Order of two Bloch levels at Γ in a rectangular lattice with plane group pm

A particle in the infinite continuum has H = −∇² + V, with

V = 0.2 C₁ − 0.2 C₂ + 0.3 C₃
C₁ = cos x
C₂ = cos y
C₃ = cos x sin y

The coordinates are the phases bᵢ·r of the cell's reciprocal basis, so ∇² = ∂x² + 1.5∂y², with energies in units of ħ²b₁²/2m. Reciprocal vectors G = (h, j) have integer entries, and |G|² = h² + 1.5j².

At Bloch vector k = (0, 0), sector A is even under (x, y) → (−x, y). Sector B is odd under (−x, y). Bound their lowest levels, E_A and E_B, and Δ = E_B − E_A.

Bounds and percentage ranges are rounded outwards (lower limits down, upper ones up). Percentages, and bounds on Δ for this V, come from the printed numbers.

Term by term V ≥ −(0.2×1 + 0.2×1 + 0.3×1) = −0.7, and subdividing the cell proves V ≥ v = −0.561.

Sector A has symmetrized waves of kinetic energy 0, 1, 1.5, …, of which eight are needed.

function | kinetic energy t | mean square
f₁ = 1 | 0 | 1
f₂ = cos x | 1 | 1/2
f₃ = cos y | 1.5 | 1/2
f₄ = sin y | 1.5 | 1/2
f₅ = cos x cos y | 2.5 | 1/4
f₆ = cos x sin y | 2.5 | 1/4
f₇ = cos 2x | 4 | 1/2
f₈ = cos 2x sin y | 5.5 | 1/4

C₁f₁ = f₂
C₂f₁ = f₃
C₃f₁ = f₆
Vf₁ = 0.2 f₂ − 0.2 f₃ + 0.3 f₆
C₁f₂ = (1/2) f₁ + (1/2) f₇
C₂f₂ = f₅
C₃f₂ = (1/2) f₄ + (1/2) f₈
Vf₂ = 0.1 f₁ + 0.15 f₄ − 0.2 f₅ + 0.1 f₇ + 0.15 f₈

So f₁ has energy θ = 0, and squared couplings (after normalization) w₂ = 0.2²/2 = 0.02, w₃ = 0.2²/2 = 0.02 and w₆ = 0.3²/4 = 0.0225. Orthogonal to f₁ and f₂, H ≥ t + v ≥ 1.5 − 0.561 = 0.939. So E = −0.0513 is a lower bound if the Schur complement of H − E on f₁ and f₂ is nonnegative. Each other function lowers that by at most the product of its couplings over t + v − E, which leaves [[a, b], [b, c]], with
a = 0.0513 − 0.02/0.9903 − 0.0225/1.9903 ≥ 0.01979
c = 0.52565 − 0.01125/0.9903 − 0.01/1.9903 − 0.005/3.4903 − 0.005625/4.9903 ≥ 0.5067
b = 0.1
As a > 0 and ac ≥ b², E_A ≥ −0.0513. From above, f₁ + u f₂ has energy (0.2 u + 0.5 u²)/(1 + 0.5 u²), and u = −0.2 gives E_A ≤ −0.0196.

Sector B starts at t = 1, 2.5, 2.5, …, of which seven are needed.

function | t | mean square
g₁ = sin x | 1 | 1/2
g₂ = sin x cos y | 2.5 | 1/4
g₃ = sin 2x | 4 | 1/2
g₄ = sin 2x sin y | 5.5 | 1/4
g₅ = sin 2x cos y | 5.5 | 1/4
g₆ = sin x cos 2y | 7 | 1/4
g₇ = sin 2x sin 2y | 10 | 1/4

C₁g₁ = (1/2) g₃
C₂g₁ = g₂
C₃g₁ = (1/2) g₄
Vg₁ = −0.2 g₂ + 0.1 g₃ + 0.15 g₄
C₁g₂ = (1/2) g₅
C₂g₂ = (1/2) g₁ + (1/2) g₆
C₃g₂ = (1/4) g₇
Vg₂ = −0.1 g₁ + 0.1 g₅ − 0.1 g₆ + 0.075 g₇

Here θ = 1, and w₂ = 0.2²/2 = 0.02, w₃ = 0.1² = 0.01 and w₄ = 0.15²/2 = 0.01125. Keeping g₁ and g₂, with E = 0.9798 below 2.5 − 0.561:
a = 0.0202 − 0.01/2.4592 − 0.01125/3.9592 ≥ 0.01329
c = 0.7601 − 0.005/3.9592 − 0.005/5.4592 − 0.0028125/8.4592 ≥ 0.75758
b = −0.1
As a > 0 and ac ≥ b², E_B ≥ 0.9798. From above, g₁ + u g₂ has energy (1 − 0.2 u + 1.25 u²)/(1 + 0.5 u²), and u = 0.13 gives E_B ≤ 0.9868.

So far 0.9994 ≤ Δ ≤ 1.0381, which already puts A lower. Now let P project on a sector's n functions of least kinetic energy, listed above or not. Ritz's upper bound ignores the rest. Schur's lower bound keeps the couplings to them, but lowers V to −0.561 among them. Aronszajn's lowers W = V + 0.561 ≥ 0 to WP(PWP)⁻¹PW, and also bounds the second level, which Temple's inequality needs.

sector | n | Ritz (upper) | Schur | Aronszajn | Temple | (upper − best lower)/splitting | time
A | 1 | 0.000 | −0.071 | −0.064 | −0.125 | 6.3% | 2 ms
A | 4 | −0.032 | −0.045 | −0.045 | −0.058 | 1.3% | 2 ms
A | 9 | −0.042160 | −0.042205 | −0.042204 | −0.042449 | 0.0043% | 2 ms
A | 20 | −0.04220133 | −0.04220135 | −0.04220135 | −0.04220156 | 2.0×10⁻⁶% | 2 ms
B | 1 | 1.000 | 0.972 | 0.973 | 0.956 | 2.6% | 2 ms
B | 3 | 0.9868 | 0.9798 | 0.9800 | 0.9725 | 0.66% | 2 ms
B | 8 | 0.980957 | 0.980937 | 0.980937 | 0.980851 | 0.0020% | 2 ms

Hence 1.02313833 ≤ Δ ≤ 1.02315835, and A is lower. Among all the levels at this k (uncertified), E_A is band 1 and E_B is band 3.

First-order perturbation theory gives Δ = 1. Second order gives 0 − 0.02/1 − 0.02/1.5 − 0.0225/2.5 ≈ −0.04233 for A, which is provably too low, by about 0.013% of |Δ|. For B it gives 1 − 0.02/1.5 − 0.01/3 − 0.01125/4.5 ≈ 0.98083, which is provably too low, by 0.010% to 0.013% of |Δ|.

By Hellmann–Feynman, ⟨C⟩ is a level's slope in that term's amplitude. Every term has mean 0 in f₁ and g₁. The means in the converged states are uncertified, and the last column is proved.

term | mean in state A | in state B | Δ without the term
C₁ | −0.20 | −0.03 | [1.00, 1.01]
C₂ | 0.13 | 0.13 | [1.02, 1.03]
C₃ | −0.06 | −0.02 | [1.01, 1.02]